From D towards DQG, one inequality at a time: LiBe, (3e, 8o)

The bond length is set to 2.59 Å. H is the Coulomb Hamiltonian of 3 electrons in the 8 natural orbitals of a ²A₁ CASSCF/cc-pVDZ solution, with 2 inner orbitals (2 a₁) kept full. This finite model is defined by its integrals in double precision, and its lower bounds say nothing about the continuum.

Orbitals (C2v labels; main atomic weights; outer means beyond the valence shells):
1 (a₁): σ; Be 2s 77%, Li 2s 19%
2 (a₁): mixed σ; Li 2s 56%, Be 2p 24%
3 (a₁): σ*; Be 2p 68%, Li 2s 22%
4 (b₁), 5 (b₂): Be 2pπ
6 (b₁), 7 (b₂): partly outer Li pπ
8 (a₁): σ on Li; Li 2p 60%, non-valence 32%

The determinant Φ with occupations |21000000⟩ and unpaired spins up lies at −22.0007 hartree. E is H's lowest doublet eigenvalue, in millihartree (mEh) from there, and −E will be called the correlation energy. Starting from the D lower bound, how much does each short violated inequality of type Q or G buy?

Energy bounds are rounded outwards (lower ones down, upper ones up). The gaps and percentages that follow come from the printed numbers.

⟨H⟩ is linear in the one- and two-electron density matrices (the moments), so its minimum under conditions that every state obeys is a lower bound, here certified in interval arithmetic. The minimizing moments are called the optimum. With annihilators a, occupations n = a†a and their total N, ⟨B†B⟩ ≥ 0 for any linear combination B of monomials aa (D), a†a† (Q) or a†a (G). With S_z = S = 1/2, the sum rules are ⟨X(N↑ − 2)⟩ = ⟨X(N↓ − 1)⟩ = ⟨XS₊⟩ = 0 for X = 1 or a†a.

Full CI (52 ²A₁ functions) gives a state Ψ with the leading weights |21000000⟩ 0.893, |11100000⟩ 0.025, |01020000⟩ 0.022, |01002000⟩ 0.022, |01200000⟩ 0.0099, |10010100⟩ 0.0064 and occupations 1.832, 0.983, 0.054, 0.054, 0.054, 0.008, 0.008, 0.007. Ψ proves E ≤ −50.671 and is numerically exact, so a lower bound's gap to that is its own slack. D gives E ≥ −100.9, a gap of 99.1% of the correlation energy, and DQG gives E ≥ −51.192 (1.0%, in 0.6 s). Each step below finds a few monomials that expose a violation in the last optimum, imposes the condition on all their combinations (a small block of its matrix), and minimizes again. Progress is given as a share of the way from D to DQG. Moments are uncertified, and those of the D optimum include the occupations 1.709, 0.969, 0.071, 0.108, 0.108, 0.011, 0.011, 0.013.

Step 1. The optimum violates G on orbitals 1 [σ] and 2 [mixed σ]. Take B₁ = a†₂↑a₁↓ and B₂ = a†₁↑a₂↓.
rounded mean of | Ψ | D
B₁†B₁ = n₁↓(1−n₂↑) = n₁↓ − n₁↓n₂↑ | 0.003 | 0.177
B₂†B₂ = (1−n₁↑)n₂↓ = n₂↓ − n₁↑n₂↓ | 0.003 | 0.087
B₁†B₂ = a†₁↓a₂↑a†₁↑a₂↓ = −a†₁↑a†₁↓a₂↓a₂↑ | 0.000 | 0.422
In the last column the cross term's size exceeds the Cauchy–Schwarz limit √(0.177×0.087) = 0.124. For B = B₁ − B₂, ⟨B†B⟩ = 0.177 + 0.087 − 2×0.422 = −0.580, against 0.006 in Ψ. Then E ≥ −85.1, up by 15.8, and 32% of the way.

Step 2. The optimum violates G on orbital 1 [σ]. For B = a†₁↑a₁↓, B†B = (1−n₁↑)n₁↓ = n₁↓ − n₁↑n₁↓ has the mean 0.007 in Ψ, but −0.080 in that optimum. Then E ≥ −76.3, up by 8.8, and 49% of the way.

Step 3. The optimum violates G on orbitals 1 [σ], 2 [mixed σ] and 3 [σ*]. Take B₁ = a†₂↑a₁↓ and B₂ = a†₁↑a₃↓.
rounded mean of | Ψ | after step 2
B₁†B₁ = n₁↓(1−n₂↑) = n₁↓ − n₁↓n₂↑ | 0.003 | 0.021
B₂†B₂ = (1−n₁↑)n₃↓ = n₃↓ − n₁↑n₃↓ | 0.010 | 0.017
B₁†B₂ = a†₁↓a₂↑a†₁↑a₃↓ = −a†₁↑a†₁↓a₃↓a₂↑ | 0.000 | 0.127
In the last column the cross term's size exceeds the Cauchy–Schwarz limit √(0.021×0.017) = 0.019. For B = B₁ − B₂, ⟨B†B⟩ = 0.021 + 0.017 − 2×0.127 = −0.216, against 0.013 in Ψ. Then E ≥ −74.7, up by 1.6, and 53% of the way.

Step 4. The optimum violates G on orbitals 1 [σ] and 4 [Be 2pπ]. Take B₁ = a†₄↓a₁↓ and B₂ = a†₁↑a₄↑.
rounded mean of | Ψ | after step 3
B₁†B₁ = n₁↓(1−n₄↓) = n₁↓ − n₁↓n₄↓ | 0.900 | 0.876
B₂†B₂ = (1−n₁↑)n₄↑ = n₄↑ − n₁↑n₄↑ | 0.023 | 0.022
B₁†B₂ = a†₁↓a₄↓a†₁↑a₄↑ = a†₁↑a†₁↓a₄↓a₄↑ | −0.141 | −0.198
In the last column the cross term's size exceeds the Cauchy–Schwarz limit √(0.876×0.022) = 0.139. For B = B₁ + 4B₂, ⟨B†B⟩ = 0.876 + 16×0.022 − 8×0.198 = −0.356, against 0.140 in Ψ. Then E ≥ −74.4, up by 0.3, and 53% of the way.

Step 5. The optimum violates G on orbitals 1 [σ] and 5 [Be 2pπ]. Take B₁ = a†₅↓a₁↓ and B₂ = a†₁↑a₅↑.
rounded mean of | Ψ | after step 4
B₁†B₁ = n₁↓(1−n₅↓) = n₁↓ − n₁↓n₅↓ | 0.900 | 0.881
B₂†B₂ = (1−n₁↑)n₅↑ = n₅↑ − n₁↑n₅↑ | 0.023 | 0.018
B₁†B₂ = a†₁↓a₅↓a†₁↑a₅↑ = a†₁↑a†₁↓a₅↓a₅↑ | −0.141 | −0.203
In the last column the cross term's size exceeds the Cauchy–Schwarz limit √(0.881×0.018) = 0.126. For B = B₁ + 3B₂, ⟨B†B⟩ = 0.881 + 9×0.018 − 6×0.203 = −0.175, against 0.261 in Ψ. Then E ≥ −73.4, up by 1.0, and 55% of the way.

Step 6. The optimum violates G on orbitals 1 [σ], 2 [mixed σ] and 8 [σ on Li]. Take B₁ = a†₂↑a₁↓ and B₂ = a†₁↑a₈↓.
rounded mean of | Ψ | after step 5
B₁†B₁ = n₁↓(1−n₂↑) = n₁↓ − n₁↓n₂↑ | 0.003 | 0.021
B₂†B₂ = (1−n₁↑)n₈↓ = n₈↓ − n₁↑n₈↓ | 0.001 | 0.007
B₁†B₂ = a†₁↓a₂↑a†₁↑a₈↓ = −a†₁↑a†₁↓a₈↓a₂↑ | 0.000 | 0.037
In the last column the cross term's size exceeds the Cauchy–Schwarz limit √(0.021×0.007) = 0.012. For B = B₁ − B₂, ⟨B†B⟩ = 0.021 + 0.007 − 2×0.037 = −0.046, against 0.004 in Ψ. Then E ≥ −73.3, up by 0.1, and 56% of the way.

Step 7. The optimum violates G on orbitals 1 [σ], 2 [mixed σ], 4 [Be 2pπ] and 6 [partly outer Li pπ]. Take B₁ = a†₄↑a₁↑, B₂ = a†₁↓a₄↓ and B₃ = a†₂↑a₆↑.
rounded mean of | Ψ | after step 6
B₁†B₁ = n₁↑(1−n₄↑) = n₁↑ − n₁↑n₄↑ | 0.929 | 0.910
B₂†B₂ = (1−n₁↓)n₄↓ = n₄↓ − n₁↓n₄↓ | 0.028 | 0.033
B₃†B₃ = (1−n₂↑)n₆↑ = n₆↑ − n₂↑n₆↑ | 0.005 | 0.022
B₁†B₂ = a†₁↑a₄↑a†₁↓a₄↓ = a†₁↑a†₁↓a₄↓a₄↑ | −0.141 | −0.184
B₁†B₃ = a†₁↑a₄↑a†₂↑a₆↑ = a†₁↑a†₂↑a₆↑a₄↑ | 0.023 | 0.135
B₂†B₃ = a†₄↓a₁↓a†₂↑a₆↑ = −a†₂↑a†₄↓a₆↑a₁↓ | −0.004 | 0.000
For B = B₁ + 2B₂ − 2B₃, the last column gives ⟨B†B⟩ = 0.910 + 4×0.033 + 4×0.022 − 4×0.184 − 4×0.135 − 8×0.000 = −0.146, against 0.437 in Ψ. Then E ≥ −69.6, up by 3.7, and 63% of the way.

Step 8. The optimum violates G on orbitals 1 [σ], 2 [mixed σ], 5 [Be 2pπ] and 7 [partly outer Li pπ]. Take B₁ = a†₅↑a₁↑, B₂ = a†₁↓a₅↓ and B₃ = a†₂↑a₇↑.
rounded mean of | Ψ | after step 7
B₁†B₁ = n₁↑(1−n₅↑) = n₁↑ − n₁↑n₅↑ | 0.929 | 0.916
B₂†B₂ = (1−n₁↓)n₅↓ = n₅↓ − n₁↓n₅↓ | 0.028 | 0.033
B₃†B₃ = (1−n₂↑)n₇↑ = n₇↑ − n₂↑n₇↑ | 0.005 | 0.022
B₁†B₂ = a†₁↑a₅↑a†₁↓a₅↓ = a†₁↑a†₁↓a₅↓a₅↑ | −0.141 | −0.188
B₁†B₃ = a†₁↑a₅↑a†₂↑a₇↑ = a†₁↑a†₂↑a₇↑a₅↑ | 0.023 | 0.136
B₂†B₃ = a†₅↓a₁↓a†₂↑a₇↑ = −a†₂↑a†₅↓a₇↑a₁↓ | −0.004 | 0.000
For B = B₁ + 2B₂ − 2B₃, the last column gives ⟨B†B⟩ = 0.916 + 4×0.033 + 4×0.022 − 4×0.188 − 4×0.136 − 8×0.000 = −0.160, against 0.437 in Ψ. Then E ≥ −66.0, up by 3.6, and 70% of the way.

Step 9. The optimum violates G on orbitals 1 [σ] and 3 [σ*]. Take B₁ = a†₁↑a₃↓ and B₂ = a†₁↑a₁↓.
rounded mean of | Ψ | after step 8
B₁†B₁ = (1−n₁↑)n₃↓ = n₃↓ − n₁↑n₃↓ | 0.010 | 0.013
B₂†B₂ = (1−n₁↑)n₁↓ = n₁↓ − n₁↑n₁↓ | 0.007 | 0.000
B₁†B₂ = (1 − n₁↑)a†₃↓a₁↓ | 0.006 | 0.015
In the last column B₂ has a mean square of about zero, which by Cauchy–Schwarz leaves no room for such a cross term. For B = B₁ − B₂, ⟨B†B⟩ = 0.013 + 0.000 − 2×0.015 = −0.017, against 0.005 in Ψ. Then E ≥ −65.8, up by 0.2, and 71% of the way.

Step 10. The optimum violates G on orbitals 1 [σ], 2 [mixed σ], 4 [Be 2pπ] and 6 [partly outer Li pπ]. Take B₁ = a†₄↓a₁↓, B₂ = a†₁↑a₄↑ and B₃ = a†₂↑a₆↑.
rounded mean of | Ψ | after step 9
B₁†B₁ = n₁↓(1−n₄↓) = n₁↓ − n₁↓n₄↓ | 0.900 | 0.890
B₂†B₂ = (1−n₁↑)n₄↑ = n₄↑ − n₁↑n₄↑ | 0.023 | 0.027
B₃†B₃ = (1−n₂↑)n₆↑ = n₆↑ − n₂↑n₆↑ | 0.005 | 0.017
B₁†B₂ = a†₁↓a₄↓a†₁↑a₄↑ = a†₁↑a†₁↓a₄↓a₄↑ | −0.141 | −0.155
B₁†B₃ = a†₁↓a₄↓a†₂↑a₆↑ = a†₁↓a†₂↑a₆↑a₄↓ | 0.062 | 0.111
B₂†B₃ = a†₄↑a₁↑a†₂↑a₆↑ = −a†₂↑a†₄↑a₆↑a₁↑ | −0.010 | 0.000
For B = B₁ + 3B₂ − 3B₃, the last column gives ⟨B†B⟩ = 0.890 + 9×0.027 + 9×0.017 − 6×0.155 − 6×0.111 − 18×0.000 = −0.310, against 0.114 in Ψ. Then E ≥ −64.9, up by 0.9, and 72% of the way.

Some later steps, taken in the same way:
step | type | the block's lowest eigenvalue | E ≥ | of the way | gap over −E
15 | G | −0.010 | −62.1 | 78% | 23%
20 | G | −0.0075 | −60.7 | 81% | 20%
30 | G | −0.0014 | −59.1 | 84% | 17%
40 | G | −0.0019 | −58.6 | 85% | 16%

At step 10, withdrawing the block of step 1, 2, 3, 4, 5, 6, 7, 8, 9 or 10 would cost 7.7, under 0.1, 2.3, under 0.1, 1.3, 0.3, 2.5, 3.7, 0.3 or 0.9 mEh. After step 40, the whole matrix still has an eigenvalue of −0.023 in G.